Band bottom of a rectangular array of quantum dots with plane group pg

A particle in the infinite continuum has H = −∇²/(4π²) + V. The cell is spanned by perpendicular vectors of lengths 1 and 1.5. With centres in fractional coordinates, V = −0.8 in squares of side 0.14 (parallel to the axes) centred at (1/4, 3/4) and (3/4, 1/4); V = −0.4 in squares of side 0.3 (parallel to the axes) centred at (0.3, 0.3) and (0.7, 0.8); and V = 0 elsewhere. Bound its least energy E₀.

Bounds are rounded outwards (lower ones down, upper ones up), and each term in a sum's upper bound is rounded up. Percentage widths come from the printed numbers.

The squares fill f = 2×0.14²/1.5 ≈ 0.0261333 and 2×0.3²/1.5 ≈ 0.1200 of the cell. So ⟨V⟩ ≈ −0.068907, its variance is σ² ≈ 0.031177, and −0.8 ≤ E₀ ≤ −0.06890. Wave vectors are listed in the reciprocal basis, so exp(2πi G·r) is periodic for integers G = (h, j), and |G|² = h² + (4/9)j². The ground state is periodic, and every wave but the constant has kinetic energy t = |G|² ≥ 4/9. Temple's bound fails, since 4/9 − 0.8 doesn't exceed ⟨V⟩. Capping all those t at 4/9 lowers H to 4/9 + V minus 4/9 times the projector on the constant. So E is a lower bound if 4/9 + V − E is positive, with harmonic mean at least 4/9. At E = −0.38342 that mean is 1/(0.0261333/(4/9 − 0.41658) + 0.12/(4/9 − 0.01658) + 0.8538667/(4/9 + 0.38342)) ≈ 0.444495.

The Fourier coefficients are V(G) = Σ V f F S, where F is the product of sin x/x at x = π × side × each Cartesian component of G, and S is the mean of exp(−2πi G·r) over the centres. Let w sum |V(G)|² over a set of equivalent G, so that by Parseval the w total σ². Among the first shells, it vanishes for (0, 1) and (0, 3). Off the constant, H ≥ t − 0.8, so by the Schur complement any E below −16/45 with Σ w/(t − 0.8 − E) ≤ ⟨V⟩ − E is a lower bound. Try E = −0.35556, with F and w calculated from unrounded values:

G | count | t | F | S | w | w/(t − 0.44444) ≤
(1, 0) | 2 | 1 | 0.968, 0.858 | 0, −0.309 | 0.000324 | 0.000584
(1, 1) | 4 | 13/9 | 0.954, 0.803 | 1, −0.905 + 0.294i | 0.001403 | 0.001403
(0, 2) | 2 | 16/9 | 0.944, 0.757 | −1, −0.809 + 0.588i | 0.005737 | 0.004303
(1, 2) | 4 | 25/9 | 0.914, 0.650 | 0, 0.25 − 0.182i | 0.0003714 | 0.000160
(2, 0) | 2 | 4 | 0.876, 0.505 | −1, −0.809 | 0.002874 | 0.000809
(2, 1) | 4 | 40/9 | 0.863, 0.472 | 0, 0.559 − 0.182i | 0.000709 | 0.000178

The remaining 0.01976, or 63% of σ², has t ≥ 5 and adds at most 0.004338. The total, 0.011775, is under ⟨V⟩ − E ≥ 0.286653, so E₀ ≥ −0.35556, which beats −0.38342.

Now keep all waves below t = Λ, and write [g] for a function's matrix in them. Schur's bound subtracts ([V²] − [V]²)/(Λ − 0.8 − E) from [V]. Capping the kinetic energy at Λ replaces [V] by [1/(Λ + V − E)]⁻¹ − Λ + E, since a positive g is at least [1/g]⁻¹. Either way, E is a lower bound if t plus that matrix has no eigenvalue below E.

waves | Λ | Ritz (upper) | Schur | capped | width/(⟨V⟩ − E₀) | time
1 | 4/9 | −0.06 | −0.44 | −0.39 | 4269% | 6 ms
9 | 16/9 | −0.070 | −0.098 | −0.094 | 310% | 5 ms
27 | 52/9 | −0.0750 | −0.0792 | −0.0789 | 50% | 8 ms
65 | 136/9 | −0.07634 | −0.07717 | −0.07715 | 10% | 24 ms
199 | 388/9 | −0.07660 | −0.07675 | −0.07675 | 1.9% | 0.2 s
599 | 128 | −0.076637 | −0.076667 | −0.076667 | 0.39% | 3.3 s

So −0.076667 ≤ E₀ ≤ −0.076637. The table's percentages take ⟨V⟩ − E₀ as 0.00773. From 65 waves on, the width falls about as Λ^−1.5. The Ritz state has kinetic energy 0.0084, and 3.0% and 15% of its weight in the two sets of squares, which fill 2.6% and 12%.

Second-order perturbation theory has Σw/t ≈ 0.000324 + 0.000971 + 0.003227 + 0.000134 + 0.000719 + 0.000160, plus at most 0.003952. Its energy, in [−0.07840, −0.07444], isn't placed on either side of E₀ by these bounds.

At other strengths:

V scaled by | ⟨V⟩ | capped, one wave | E₀ from 199 waves
−1 | 0.06891 | 0.03399 | [0.06224, 0.06236]
0.25 | −0.01723 | −0.02319 | [−0.017688, −0.017679]
1 | −0.06891 | −0.38342 | [−0.07675, −0.07660]
4 | −0.27563 | −2.76924 | [−0.4334, −0.4304]